Magnetization steps of spins 1/2 on a heptagonal prism with all its sides capped

All 21 sites have spin s = 1/2. H = Σ J Sᵢ·Sⱼ over 49 bonds:
J = 1 on the path 1–2–…–7, the path 8–9–…–14, 1–7, 1–8, 1–15, 1–21, 2–9, 2–15, 2–16, 3–10, 3–16, 3–17, 4–11, 4–17, 4–18, 5–12, 5–18, 5–19, 6–13, 6–19, 6–20, 7–14, 7–20, 7–21, 8–14, 8–15, 8–21, 9–15, 9–16, 10–16, 10–17, 11–17, 11–18, 12–18, 12–19, 13–19, 13–20, 14–20, 14–21
Bound the lowest energy E(S) of each total spin. With M the total Sᶻ, which M are provably the ground state's in H − hM?

Bounds on E(S) are rounded outwards (lower ones down, upper ones up), and the largest ε is rounded up. Gaps come from the printed bounds.

The polarized state has E(21/2) = 49×0.25 = 12.25. A magnon Σ uᵢS⁻ᵢ lowers this by ε if εuᵢ = Σⱼ J sⱼ(uᵢ − uⱼ). Here Σⱼ J sⱼ is 2.5 on {1…14} and 2 on {15…21}, which leads to ε(ε − 2)(ε − 3)⁷(ε³ − (7/2)ε² + (7/2)ε − 7/8)²(ε³ − (19/2)ε² + (59/2)ε − 239/8)² = 0. The largest ε is the top root of ε³ − (19/2)ε² + (59/2)ε − 239/8, just under 3.901 (2-fold). Magnons are bosons whose hard cores and SᶻSᶻ repulsion (J > 0) only raise the energy, so E(21/2 − k) ≥ 12.25 − 3.901k, and ε is the saturation field.

For S = 9/2, split H − 3M into solvable pieces and their symmetry images, whose minima add up to a lower bound. S(A) sums the spins on the sites A, and a ⊗ b → c gives the sizes of two spins and of their sum. M′ is a piece's own M:
  (1/6) S₁·S(2,7,8) is least at 1/2 ⊗ 3/2 → 1: (1/6)×(−5/4) = −5/24 [14 images]
  (1/3) S(1,2,15)² − M′ is least at spin 1/2: (1/3)×(3/4) − 1×(1/2) = −1/4 [14 images]
  (1/6) S(1,8,15)² − (1/2)M′ is least at spin 1/2: (1/6)×(3/4) − (1/2)×(1/2) = −1/8 [14 images]
Bonds in several pieces get their full J: 2/3 + 2×1/6 = 1 on 1–2; 2×1/3 + 2×1/6 = 1 on 1–8; 2/3 + 1/3 = 1 on 1–15 (and bonds equivalent by symmetry). The pieces' fields total 2×1 + 2×1/2 = 3 on every site. Subtract the squares' s(s+1) terms, 63/4. The sum is −14×5/24 − 14×1/4 − 14×1/8 − 63/4 = −287/12, so at M = S, E(S) ≥ −287/12 + 3S.

A moment bound minimizes ⟨H⟩ requiring only ⟨O†O⟩ ≥ 0 for spin polynomials O of a given degree, and that S² acts as S(S+1) in the moments used. From degree 2 it also uses two facts about a sector's lowest state: ⟨[H, Sᵢ·Sⱼ×Sₖ]⟩ = 0, and ⟨[O, [H, O]]⟩ ≥ 0 for O = Σ c Sᵢ·Sⱼ. At S = 9/2 the sizes are 14 (<0.1 s) and 734 (4 s) moments. Certified bounds on E(S), with the pieces retuned for each S:
S | multiplets | magnons ≥ | pieces ≥ | degree 1 ≥ | degree 2 ≥ | trial ≤
19/2 | 20 | 8.349 | 8.250 | −4.719 | 8.280 | 8.350
17/2 | 189 | 4.448 | 4.250 | −7.875 | 4.393 | 4.639
15/2 | 1120 | 0.547 | 0.250 | −10.616 | 0.823 | 1.267
13/2 | 4655 | −3.354 | −3.500 | −12.942 | −2.268 | −1.716
11/2 | 14,364 | −7.255 | −7.000 | −14.853 | −4.902 | −4.304
9/2 | 33,915 | −11.156 | −10.417 | −16.349 | −7.063 | −6.514
7/2 | 62,016 | −15.057 | −13.417 | −17.429 | −8.742 | −8.334
5/2 | 87,210 | −18.958 | −13.417 | −18.091 | −9.886 | −9.172
3/2 | 90,440 | −22.859 | −13.417 | −18.330 | −10.554 | −9.819
1/2 | 58,786 | −26.760 | −13.417 | −18.164 | −10.846 | −10.204

Relative to the spectrum's width, about 12.25 + 10.204 = 22.454, the worst gaps to the trial energies are 74% for magnons (at S = 1/2), 23% for pieces (at S = 7/2), 58% for degree 1 (at S = 19/2) and 3.3% for degree 2 (at S = 3/2).

M = S is lowest wherever its trial energy − hS is below the lower bound − hS′ of every other spin S′. That proves no step below saturation.